Ising frustrated two-leg ladder, with J₁, J₂, J₃, J₄, J₅, J₆ and h

Each cell of an infinite frustrated two-leg ladder has spins a and b, each ±1. A prime marks a spin of the previous cell, and a double prime one of the cell before that. The energy is the sum over cells of w = J₁ab + J₂(aa′ + bb′) + J₃(ab′ + ba′) + J₄aba′b′ + J₅(aa″ + bb″) + J₆(aba′ + abb′ + aa′b′ + ba′b′) − h(a + b). Bound the least energy per cell, E₀, over all sequences, for (J₁, J₂, J₃, J₄, J₅, J₆, h) = (3, 1, 5, 4, 4, 1, 7), (2, 2, 1, −2, 2, 1, 1) and (−1, 3, 3, 3, 2, −2, 5).

Write a cell (a, b) as U = ++, X = +−, Y = −+ or D = −−. A sequence is a walk v → v′ on 16 states, the last two cells, and w(x) is the cost of appending x. For any function u, u(v′) − u(v) telescopes, so E₀ ≥ min [w + u(v′) − u(v)] over all steps. Any cycle's mean cost is an upper bound, and the best u reaches the minimum mean cycle.

For (3, 1, 5, 4, 4, 1, 7), no step is cheaper than appending U to DD, so E₀ ≥ 3 − 2 − 10 + 4 − 8 − 14 = −27. Howard's policy iteration chooses one step p from each state, at first the cheapest. It keeps the best cycle, reroutes the states that miss it, and solves u(v) = w − (cycle mean) + u(v′) along p. The next round takes the steps of least w + u(v′). The table gives each round's p, after rerouting, and its u.

v | w(U) | w(X) | w(Y) | w(D) | p₁ | u₁ | p₂ | u₂
UU | 17 | −9 | −9 | 1 | X | 4 | X | 14/3
UX | −9 | −7 | 9 | 7 | U | 0 | X | 0
UY | −9 | 9 | −7 | 7 | U | 0 | Y | 0
UD | −11 | −5 | −5 | 21 | U | 6 | X | −6
XU | 9 | −1 | −17 | 9 | Y | −4 | Y | −10/3
XX | −17 | 1 | 1 | 15 | U | −8 | U | −20/3
XY | −17 | 17 | −15 | 15 | U | −8 | Y | −8
XD | −19 | 3 | −13 | 29 | U | −2 | Y | −14
YU | 9 | −17 | −1 | 9 | X | −4 | X | −10/3
YX | −17 | −15 | 17 | 15 | U | −8 | X | −8
YY | −17 | 1 | 1 | 15 | U | −8 | U | −20/3
YD | −19 | −13 | 3 | 29 | U | −2 | X | −14
DU | 1 | −9 | −9 | 17 | X | 4 | X | 14/3
DX | −25 | −7 | 9 | 23 | U | −16 | U | −44/3
DY | −25 | 9 | −7 | 23 | U | −16 | U | −44/3
DD | −27 | −5 | −5 | 37 | U | −10 | U | −26/3

Gaps are relative to the full range of the energy per cell, from the minimum to the maximum mean cycle, 152/3.
Round 1: repeating (UYUX) gives E₀ ≤ −13. A worst step, UD → DX, gives E₀ ≥ −5 − 16 − 6 = −27, a gap of 28%.
Round 2: repeating (XUYYUX) gives E₀ ≤ −41/3. Take u = u₂. Then no excess Δ = w + u(v′) − u(v) + 41/3 is negative:

v | u | Δ(U) | Δ(X) | Δ(Y) | Δ(D)
UU | 14/3 | 92/3 | 0 | 0 | 4
UX | 0 | 4/3 | 0 | 44/3 | 20/3
UY | 0 | 4/3 | 44/3 | 0 | 20/3
UD | −6 | 40/3 | 0 | 0 | 32
XU | −10/3 | 92/3 | 16 | 0 | 20
XX | −20/3 | 0 | 44/3 | 40/3 | 64/3
XY | −8 | 4/3 | 92/3 | 0 | 68/3
XD | −14 | 40/3 | 16 | 0 | 48
YU | −10/3 | 92/3 | 0 | 16 | 20
YX | −8 | 4/3 | 0 | 92/3 | 68/3
YY | −20/3 | 0 | 40/3 | 44/3 | 64/3
YD | −14 | 40/3 | 0 | 16 | 48
DU | 14/3 | 44/3 | 0 | 0 | 20
DX | −44/3 | 0 | 44/3 | 88/3 | 112/3
DY | −44/3 | 0 | 88/3 | 44/3 | 112/3
DD | −26/3 | 0 | 8/3 | 8/3 | 152/3

Δ vanishes along YY → YU → UX → XX → XU → UY → YY, which repeats (UXXUYY), so E₀ = (2J₂ − J₁ − 2J₃ − J₄ − 2J₅ − 4J₆ − 2h)/3 = −41/3. No other cycle ties. A cheapest fault, …(UXXUYY) UXUYY (UXXUYY)…, pays 4/3 on UX → XU. Now vary J₃ alone. As E₀ is concave, certificates at the crossings and limits (not shown) prove the whole table.

a ground state | E₀ | range
(U) | 7 + 2J₃ | J₃ ≤ −14
(UXY) | (2J₃ − 35)/3 | −14 ≤ J₃ ≤ −2
(UXUY) | −13 | −2 ≤ J₃ ≤ 4
(UXXUYY) | (−31 − 2J₃)/3 | 4 ≤ J₃ ≤ 16
(X) | 11 − 2J₃ | J₃ ≥ 16

For (2, 2, 1, −2, 2, 1, 1), no step is cheaper than appending U to DD, so E₀ ≥ 2 − 4 − 2 − 2 − 4 − 2 = −12.

v | w(U) | w(X) | w(Y) | w(D) | p₁ | u₁ | p₂ | u₂
UU | 12 | −2 | −2 | −8 | D | 14 | X | 10
UX | 4 | −2 | −6 | 4 | Y | 4 | Y | 4
UY | 4 | −6 | −2 | 4 | X | 4 | X | 4
UD | −4 | 2 | 2 | 0 | U | 14 | U | 14
XU | 8 | 2 | −6 | −4 | Y | 6 | Y | 6
XX | 0 | 2 | −10 | 8 | Y | 0 | Y | 0
XY | 0 | −2 | −6 | 8 | Y | 2 | Y | 2
XD | −8 | 6 | −2 | 4 | U | 10 | U | 10
YU | 8 | −6 | 2 | −4 | X | 6 | X | 6
YX | 0 | −6 | −2 | 8 | X | 2 | X | 2
YY | 0 | −10 | 2 | 8 | X | 0 | X | 0
YD | −8 | −2 | 6 | 4 | U | 10 | U | 10
DU | 4 | −2 | −2 | 0 | X | 10 | X | 10
DX | −4 | −2 | −6 | 12 | Y | 4 | Y | 4
DY | −4 | −6 | −2 | 12 | X | 4 | X | 4
DD | −12 | 2 | 2 | 8 | U | 6 | U | 6

Gaps are relative to the full range, 20.
Round 1: repeating (YYXX) gives E₀ ≤ −8. A worst step, UU → UX, gives E₀ ≥ −2 + 4 − 14 = −12, a gap of 20%.
Round 2: repeating (YYXX) gives E₀ ≤ −8. Take u = u₂. Then no excess Δ = w + u(v′) − u(v) + 8 is negative:

v | u | Δ(U) | Δ(X) | Δ(Y) | Δ(D)
UU | 10 | 20 | 0 | 0 | 4
UX | 4 | 14 | 2 | 0 | 18
UY | 4 | 14 | 0 | 2 | 18
UD | 14 | 0 | 0 | 0 | 0
XU | 6 | 20 | 8 | 0 | 12
XX | 0 | 14 | 10 | 0 | 26
XY | 2 | 12 | 6 | 0 | 24
XD | 10 | 0 | 8 | 0 | 8
YU | 6 | 20 | 0 | 8 | 12
YX | 2 | 12 | 0 | 6 | 24
YY | 0 | 14 | 0 | 10 | 26
YD | 10 | 0 | 0 | 8 | 8
DU | 10 | 12 | 0 | 0 | 12
DX | 4 | 6 | 2 | 0 | 26
DY | 4 | 6 | 0 | 2 | 26
DD | 6 | 0 | 8 | 8 | 16

Δ vanishes along YY → YX → XX → XY → YY, which repeats (XXYY), so E₀ = J₄ − J₁ − 2J₅ = −8. No other cycle ties. A cheapest fault, …(XXYY) XYY (XXYY)…, pays 6 on YX → XY. Now vary J₆ alone.

a ground state | E₀ | range
(U) | 8 + 4J₆ | J₆ ≤ −9/2
(UUD) | (4J₆ − 12)/3 | −9/2 ≤ J₆ ≤ −3
(XXYY) | −8 | −3 ≤ J₆ ≤ 4
(UXY) | (−8 − 4J₆)/3 | 4 ≤ J₆ ≤ 11/2
(D) | 12 − 4J₆ | J₆ ≥ 11/2

For (−1, 3, 3, 3, 2, −2, 5), no step is cheaper than appending U to DD, so E₀ ≥ −1 − 6 − 6 + 3 − 4 − 10 = −24.

v | w(U) | w(X) | w(Y) | w(D) | p₁ | u₁ | p₂ | u₂
UU | 0 | 2 | 2 | −4 | D | 0 | D | 0
UX | −6 | 4 | 4 | −2 | U | 26/3 | D | −2
UY | −6 | 4 | 4 | −2 | U | 26/3 | D | −2
UD | −16 | −6 | −6 | 28 | U | −16/3 | U | −16/3
XU | −4 | 6 | −2 | 0 | U | 16/3 | D | 4
XX | −10 | 8 | 0 | 2 | U | 14/3 | D | 2
XY | −10 | 8 | 0 | 2 | U | 14/3 | D | 2
XD | −20 | −2 | −10 | 32 | U | −28/3 | U | −28/3
YU | −4 | −2 | 6 | 0 | U | 16/3 | D | 4
YX | −10 | 0 | 8 | 2 | U | 14/3 | D | 2
YY | −10 | 0 | 8 | 2 | U | 14/3 | D | 2
YD | −20 | −10 | −2 | 32 | U | −28/3 | U | −28/3
DU | −8 | 2 | 2 | 4 | U | 4/3 | U | 4/3
DX | −14 | 4 | 4 | 6 | U | 2/3 | U | −2/3
DY | −14 | 4 | 4 | 6 | U | 2/3 | U | −2/3
DD | −24 | −6 | −6 | 36 | U | −40/3 | U | −40/3

Gaps are relative to the full range, 136/3.
Round 1: repeating (DUU) gives E₀ ≤ −28/3. A worst step, UX → XD, gives E₀ ≥ −2 − 28/3 − 26/3 = −20, a gap of 24%.
Round 2: repeating (DUU) gives E₀ ≤ −28/3. Take u = u₂. Then no excess Δ = w + u(v′) − u(v) + 28/3 is negative:

v | u | Δ(U) | Δ(X) | Δ(Y) | Δ(D)
UU | 0 | 28/3 | 28/3 | 28/3 | 0
UX | −2 | 28/3 | 52/3 | 52/3 | 0
UY | −2 | 28/3 | 52/3 | 52/3 | 0
UD | −16/3 | 0 | 8 | 8 | 88/3
XU | 4 | 4/3 | 28/3 | 4/3 | 0
XX | 2 | 4/3 | 52/3 | 28/3 | 0
XY | 2 | 4/3 | 52/3 | 28/3 | 0
XD | −28/3 | 0 | 16 | 8 | 112/3
YU | 4 | 4/3 | 4/3 | 28/3 | 0
YX | 2 | 4/3 | 28/3 | 52/3 | 0
YY | 2 | 4/3 | 28/3 | 52/3 | 0
YD | −28/3 | 0 | 8 | 16 | 112/3
DU | 4/3 | 0 | 8 | 8 | 20/3
DX | −2/3 | 0 | 16 | 16 | 20/3
DY | −2/3 | 0 | 16 | 16 | 20/3
DD | −40/3 | 0 | 16 | 16 | 136/3

Δ vanishes along UD → DU → UU → UD, which repeats (UUD), so E₀ = (3J₁ − 2J₂ − 2J₃ + 3J₄ − 2J₅ + 4J₆ − 2h)/3 = −28/3. No other cycle ties. A cheapest fault, …(UUD) UD (UUD)…, pays 20/3 on DU → UD. Now vary h ≥ 0 alone.

a ground state | E₀ | range
(UXDY) | −7 | 0 ≤ h ≤ 3/2
(UUD) | (−18 − 2h)/3 | 3/2 ≤ h ≤ 12
(U) | 10 − 2h | h ≥ 12